Extinction rate of an epidemic with temporary immunity

Each site of an infinite chain is empty (0) or holds a particle (infected, I, or recovered and immune, R). Strings of adjacent sites change as follows:
I → R at rate 1
R → 0 at rate 2
I0 → II and 0I → II at rate 0.5 each
I → 0 at rate 1
IR → II and RI → II at rate 2 each
Bound the gap α above the empty state: the supremum of the rates at which the mean particle number decays exponentially from every finite start.

Bounds are rounded outwards (lower ones down, upper ones up). Percentages come from the printed bounds.

Let [w] count the occurrences of a pattern w, with * for any site, and let a prime denote the expected rate of change. Empty sites can be eliminated, as in [I0] = [I] − [II] − [IR]. Then
[I]′ = −[I] − [II] + 1.5[IR] + 1.5[RI]
[R]′ = [I] − 2[R] − 2[IR] − 2[RI]
[II]′ = [I] − 5[II] + 1.5[IR] + 1.5[RI] + [I*I] − [III] + 3[IRI]
[IR]′ = [II] − 6[IR] + 0.5[I*R] − 0.5[IIR] − 2[IRI] + 1.5[IRR]
[RI]′ = [II] − 6[RI] − 2[IRI] + 0.5[R*I] − 0.5[RII] + 1.5[RRI]
[RR]′ = [IR] + [RI] − 4[RR] − 2[IRR] − 2[RRI]

Lower bounds. These equations need not close. It is enough to find a combination F, at least a multiple of the particle number, with F′ ≤ −γF in every finite configuration; then α ≥ γ.
- F = 20[I] + 11[R] has F′ = −9[I] − 22[R] − 20[II] + 8[IR] + 8[RI]. On the configurations I, R, II, IR, RI, RR, −F′/F is 0.45, 2.00, 0.95, 0.74, 0.74, 2.00. In general −F′ − 0.45F = 1.05[R] + 8[0R] + 20[II] + 8[R0] + 16[RR] ≥ 0, so α ≥ 0.45.
- F = 50[I] + 9[R] − 8[II] + 9[IR] + 9[RI] + 4[RR] = 42[I] + 9[R] + 8[0I] + 9[IR] + 17[RI] + 4[RR] has F′ = −49[I] − 18[R] + 8[II] − 5[IR] − 5[RI] − 16[RR] − 8[I*I] + 4.5[I*R] + 8[III] − 4.5[IIR] − 60[IRI] + 5.5[IRR] + 4.5[R*I] − 4.5[RII] + 5.5[RRI]. On the configurations I, R, II, IR, RI, RR, −F′/F is 0.98, 2.00, 0.98, 1.06, 1.06, 2.36. In general −F′ − 0.97F = 0.77[R] + 0.26[II] + 2.16[RR] + 0.5[00I] + 4.5[00R] + 0.77[0RI] + 9.23[0RR] + 8.5[I0I] + 0.77[IR0] + 69.54[IRI] + 4[R00] + 8.5[R0R] + 9.23[RR0] + 18.46[RRR] ≥ 0, so α ≥ 0.97.

Upper bounds. Ending the process once its particles span more than 2 sites only speeds the decay. The shapes I, R, II, IR, RI, RR then have the generator G = [[−3,1,1,0,0,0], [0,−2,0,0,0,0], [2,0,−5,1,1,0], [2,1,2,−6.5,0,1], [2,1,2,0,−6.5,1], [0,4,0,0,0,−4]]. The vector f = (15, 0, 18, 14, 14, 0) has −Gf = (27, 0, 32, 25, 25, 0) ≤ 1.80f, so α ≤ 1.80. Widths 1, 2, 3, 5, 7 with f optimized give 2.00, 1.80, 1.39, 1.167, 1.1325 (the last in 2 s).

An F with F′ ≥ −γF likewise gives α ≤ γ. Linear programs over the patterns up to each length, verified in integers, give:
length | α ≥ | α ≤ | seconds
1 | 0.458 | 2.00 | 0.2
2 | 0.984 | 1.29 | 0.2
3 | 1.096 | 1.167 | 0.3
4 | 1.1216 | 1.137 | 0.8
5 | 1.1244 | 1.1294 | 9

So 1.1244 ≤ α ≤ 1.1294, a width of 0.44% of the upper bound. Counts of single sites reach 41% of the upper bound.